The order of the low levels of He₂H₂⁴⁺ (line with spacings R, 2R/3 and R, R = 1.5 bohr)

Two electrons move in the continuum around fixed nuclei: He(1), He(2), H(1) and H(2) lie on a line in that order, with spacings R, 2R/3 and R, where R = 1.5. In atomic units Ĥ = h₁ + h₂ + 1/r₁₂, with h = −∇²/2 − 2/r_He(1) − 2/r_He(2) − 1/r_H(1) − 1/r_H(2). Energies omit the nuclear repulsion, 2/1 + 1/1.5 + 4/1.5 + 2·2/2.5 + 2/4 ≈ 7.433. The point group is C∞v, of whose rotations about the z axis only multiples of 45° are used to sort the states. Levels are numbered 1¹Σ⁺, 2¹Σ⁺, … in each sector. How much of their order can be proved?

Bounds are rounded outwards (lower ones down, upper ones up). Gaps come from the printed numbers.

The states of h below −0.82 are counted by the eigenvalues above 1 of its Birman–Schwinger kernel. Expanding that in 2024 Sturmians, with a bound on the rest, shows that eigenvalue number 32 is at most 0.98, so there are only 31: 11×σ + 6×π + 3×δ + φ. Gaussian orbitals |i⟩ approximate those, and 5×σ + 3×π + δ more allow for correlation. Bounds on their residuals prove h ≥ Σ eᵢ|i⟩⟨i| − 0.82(1 − P), where P projects on all 44. These are the main ones used below, with their radius about the centre of charge, their mean inverse distance from each kind of centre (which shows where they sit) and their e:

orbital | √⟨r²⟩ | ⟨1/r_He(1)⟩ | ⟨1/r_He(2)⟩ | ⟨1/r_H(1)⟩ | ⟨1/r_H(2)⟩ | e
1σ | 0.916 | 0.84 | 1.92 | 0.96 | 0.39 | −4.782
2σ | 1.59 | 1.79 | 0.88 | 0.67 | 0.32 | −3.813
3σ | 1.79 | 0.54 | 0.87 | 1.10 | 0.82 | −2.778
1π | 1.67 | 0.58 | 0.78 | 0.62 | 0.36 | −2.409
4σ | 2.2 | 0.59 | 0.63 | 0.65 | 0.41 | −1.926
5σ | 2.5 | 0.42 | 0.59 | 0.61 | 0.85 | −1.893

Without repulsion a configuration has its bare energy, the sum of its e. A state with an electron outside P is only known to lie above −4.782 − 0.82 = −5.602, a ceiling on every bound from these orbitals. Bazley's projection restores part of the repulsion: by Cauchy–Schwarz, 1/r₁₂ is at least the operator that is (Q r₁₂ Q)⁻¹ on a set Q of configurations and 0 elsewhere, so that replacement lowers every level. Here Q holds all 1936 products, and the true Ĥ in the same space gives upper bounds (74 s). Each gap is relative to the level's distance below the one-electron ion at −4.778.

level | leading configuration (uncertified) | its bare energy | lower | upper | gap
1¹Σ⁺ | (1σ)² 91% | −4.782 − 4.782 = −9.564 | −8.558 | −8.504 | 1.4%
1³Σ⁺ | 1σ 2σ 99% | −4.782 − 3.813 = −8.595 | −7.997 | −7.982 | 0.47%
2¹Σ⁺ | 1σ 2σ 89% | −4.782 − 3.813 = −8.595 | −7.695 | −7.636 | 2.1%
2³Σ⁺ | 1σ 3σ 96% | −4.782 − 2.778 = −7.560 | −7.011 | −6.997 | 0.63%
3¹Σ⁺ | 1σ 3σ 72% | −4.782 − 2.778 = −7.560 | −6.940 | −6.902 | 1.8%
4¹Σ⁺ | (2σ)² 68% | −3.813 − 3.813 = −7.626 | −6.684 | −6.619 | 3.5%
1³Π | 1σ 1π 97% | −4.782 − 2.409 = −7.191 | −6.594 | −6.581 | 0.72%
1¹Π | 1σ 1π 93% | −4.782 − 2.409 = −7.191 | −6.509 | −6.484 | 1.5%
3³Σ⁺ | 1σ 5σ 84% | −4.782 − 1.893 = −6.675 | −6.231 | −6.218 | 0.90%
4³Σ⁺ | 1σ 4σ 81% | −4.782 − 1.926 = −6.708 | −6.206 | −6.189 | 1.2%
5¹Σ⁺ | 1σ 4σ 46% | −4.782 − 1.926 = −6.708 | −6.191 | −6.168 | 1.7%
5³Σ⁺ | 2σ 3σ 91% | −3.813 − 2.778 = −6.591 | −6.156 | −6.141 | 1.1%

The same calculation puts every other level at −6.123 or above, so exactly 5·1 + 1·2 + 5·3 + 1·6 = 28 states lie lower, counting each level's spin and spatial degeneracy. The proved order is 1¹Σ⁺ < 1³Σ⁺ < 2¹Σ⁺ < 2³Σ⁺ < 3¹Σ⁺ < 4¹Σ⁺ < 1³Π < 1¹Π < 3³Σ⁺ < {4³Σ⁺, 5¹Σ⁺} < 5³Σ⁺, with overlapping enclosures in braces. Repulsion puts 3¹Σ⁺ below 4¹Σ⁺, although 1σ 3σ starts 0.066 above (2σ)².

Separate Temple–Lehmann bounds with correlated Gaussians narrow 1¹Σ⁺ to [−8.509040, −8.508935], 1³Σ⁺ to [−7.9831076, −7.9830273], 2¹Σ⁺ to [−7.6432, −7.6417], 3¹Σ⁺ to [−6.9100, −6.9062], 4¹Σ⁺ to [−6.6326, −6.6261] and 1³Π to [−6.583798, −6.583051].

Where one configuration makes up at least half of both a triplet and a singlet of the same symmetry, the best of these enclosures test Hund's rule. The means are those of the pure configuration in each spin:

configuration | levels | ⟨r₁₂⟩ | ⟨1/r₁₂⟩ | singlet − triplet | lower level
1σ 2σ | 1³Σ⁺, 2¹Σ⁺ | 1.82, 1.33 | 0.622, 1.02 | [0.3398273, 0.3414076] | triplet
1σ 3σ | 2³Σ⁺, 3¹Σ⁺ | 1.99, 1.87 | 0.594, 0.802 | [0.0870, 0.1048] | triplet
1σ 1π | 1³Π, 1¹Π | 1.83, 1.64 | 0.640, 0.791 | [0.074051, 0.099798] | triplet